Bazley's matrices for the lowest Pᵒ state of two particles of masses 5/4 and 1 around a charge 2

In the continuum, with a fixed nucleus, in units of 1/2 bohr and 4 hartree,
H = 0.4p₁² + p₂²/2 − 1/r₁ − 1/r₂ + 1/(2r₁₂).
Bound E, the bottom of the spectrum with L = 1 and odd parity.

Final and intermediate bounds are rounded outwards (lower ones down, upper ones up), with their coefficients rounded in the safe direction. Gaps come from the printed bounds.

1. No repulsion. The lowest Pᵒ levels Eₖ are −3/4 (1s2p), −49/72 (1s3p), −21/32 (1s4p) and −21/32 (2p1s), with the continuum at −5/8, so E ≥ −0.75. The radial functions, before normalizing, are
1s of particle 1: e^(−5r/4); 2p of particle 2: r·e^(−r/2); 3p of particle 2: (6r − r²)e^(−r/3); 4p of particle 2: (80r − 20r² + r³)e^(−r/4).

2. The matrix B of r₁₂. With x < y the two radii, r₁₂'s Legendre series contains (x²/(3y) + y)P₀. Call the radial integrals Dₖ. For example, particle 1's 1s cloud, spherically averaged, lies at a mean distance r + 0.64/r − (0.64/r + 0.4)e^(−5r/2) from a point at radius r.
B₁₁ = D₀ ≈ 5.15817
B₁₂ = D₀ ≈ −1.73120
B₂₂ = D₀ ≈ 12.5705
B₁₃ = D₀ ≈ −0.718803
B₂₃ = D₀ ≈ −3.73993
B₃₃ = D₀ ≈ 23.0397

3. Projecting the repulsion. On any span of these states, 1/(2r₁₂) ≥ B⁻¹/2 by Cauchy–Schwarz, while states outside it keep at least the next bare level. With 1s2p alone, B₁₁ ≤ 5.1582 gives E ≥ min(−3/4 + 1/(2·5.1582), −49/72) = −49/72 ≥ −0.68056.
For more states, let M = 2B + diag(1/(Eₖ − e)). By Sylvester's law of inertia, the projected operator has as many levels below e as there are Eₖ < e, less the number of M's negative pivots. Each M below comes from the rounded B, and its pivots have the same signs with the exact B.
With 1s3p added, at e = −0.65840, above two bare levels, M ≈ [−0.60069, −3.46240; −3.46240, −19.9944] has pivots −0.60, −0.037. So E ≥ −0.65840.
With 1s4p added, at e = −0.65840, above two bare levels, M ≈ [−0.60069, −3.46240, −1.437606; −3.46240, −19.9944, −7.47986; −1.437606, −7.47986, 511.1957] has pivots −0.60, −0.037, 532. So E ≥ −0.65840.

4. A trial state. Couple the orbitals e^(−5r) (s) and r·e^(−r) (p), which have ⟨p²⟩ = 25 and 1, and ⟨1/r⟩ = 5 and 1/2.
The first has the potential 1/r − (1/r + 5)e^(−10r), which over the second's radial density (4r⁴/3)e^(−2r) gives F⁰ ≈ 1/2 − 0.000386 − 0.000643 = 0.498971.
Multiplying the exponents by t gives ⟨H⟩ ≤ 10.5t² − 5.250514t, whose minimum at t ≈ 0.2500 proves E ≤ −0.65637.

Result: −0.6584 ≤ E ≤ −0.65637. Relative to the trial energy's rise above step 1, 0.09363, the gaps are 25.8% (one state), 2.2% (two states) and 2.2% (three states). Removing the outer particle within this sector takes between 0.1254 and 0.1336 hartrees.

Second case. With a fixed nucleus, in units of 1/3 bohr and 9 hartree,
H = 0.4p₁² + p₂²/2 − 1/r₁ − 1/r₂ + 1/(3r₁₂).

1. No repulsion. As in the last case.

2. The matrix B of r₁₂. As in the last case.

3. Projecting the repulsion. On any span of these states, 1/(3r₁₂) ≥ B⁻¹/3 by Cauchy–Schwarz, while states outside it keep at least the next bare level. With 1s2p alone, B₁₁ ≤ 5.1582 gives E ≥ min(−3/4 + 1/(3·5.1582), −49/72) ≥ −0.68538.
For more states, let M = 3B + diag(1/(Eₖ − e)).
With 1s3p added, at e = −0.68496, above one bare level, M ≈ [0.09936, −5.19360; −5.19360, 264.7549] has pivots 0.099, −6.72. So E ≥ −0.68496.
With 1s4p added, at e = −0.68475, above one bare level, M ≈ [0.14884, −5.19360, −2.156409; −5.19360, 276.1221, −11.21979; −2.156409, −11.21979, 104.2068] has pivots 0.15, 94.9, −5.82. So E ≥ −0.68475.

4. A trial state. Couple the orbitals e^(−11r) (s) and r·e^(−3r) (p), which have ⟨p²⟩ = 121 and 9, and ⟨1/r⟩ = 11 and 3/2.
The first has the potential 1/r − (1/r + 11)e^(−22r), which over the second's radial density 324r⁴e^(−6r) gives F⁰ ≈ 3/2 − 0.00316 − 0.00497 = 1.49187.
Multiplying the exponents by t gives ⟨H⟩ ≤ 52.9t² − 12.00271t, whose minimum at t ≈ 0.1134 proves E ≤ −0.68083.

Result: −0.68475 ≤ E ≤ −0.68083. Relative to the trial energy's rise above step 1, 0.06917, the gaps are 6.6% (one state), 6.0% (two states) and 5.7% (three states). Removing the outer particle within this sector takes between 0.502 and 0.538 hartrees.

Third case. With a fixed nucleus, in units of 1/4 bohr and 16 hartree,
H = 0.4p₁² + p₂²/2 − 1/r₁ − 1/r₂ + 1/(4r₁₂).

1. No repulsion. As in the last case.

2. The matrix B of r₁₂. As in the last case.

3. Projecting the repulsion. On any span of these states, 1/(4r₁₂) ≥ B⁻¹/4 by Cauchy–Schwarz, while states outside it keep at least the next bare level. With 1s2p alone, B₁₁ ≤ 5.1582 gives E ≥ min(−3/4 + 1/(4·5.1582), −49/72) ≥ −0.70154.
For more states, let M = 4B + diag(1/(Eₖ − e)).
With 1s3p added, at e = −0.70040, above one bare level, M ≈ [0.47139, −6.92480; −6.92480, 100.6739] has pivots 0.47, −1.05. So E ≥ −0.70040.
With 1s4p added, at e = −0.70007, above one bare level, M ≈ [0.60464, −6.92480, −2.875212; −6.92480, 101.5261, −14.95972; −2.875212, −14.95972, 114.9794] has pivots 0.60, 22.2, −1.91. So E ≥ −0.70007.
Likewise, at e = −0.65827, above two bare levels, M ≈ [9.73112, −6.92480, −2.875212; −6.92480, 5.4099, −14.95972; −2.875212, −14.95972, 587.2083] has pivots 9.73, 0.48, −13.5, so the second Pᵒ level is at least −0.65827.

4. A trial state. Couple the orbitals e^(−10r) (s) and r·e^(−3r) (p), which have ⟨p²⟩ = 100 and 9, and ⟨1/r⟩ = 10 and 3/2.
The first has the potential 1/r − (1/r + 10)e^(−20r), which over the second's radial density 324r⁴e^(−6r) gives F⁰ ≈ 3/2 − 0.004254 − 0.006545 = 1.489201.
Multiplying the exponents by t gives ⟨H⟩ ≤ 44.5t² − 11.12769t, whose minimum at t ≈ 0.1250 proves E ≤ −0.69564.

Result: −0.70007 ≤ E ≤ −0.69564. Relative to the trial energy's rise above step 1, 0.05436, the gaps are 10.9% (one state), 8.8% (two states) and 8.1% (three states). Removing the outer particle within this sector takes between 1.130 and 1.202 hartrees.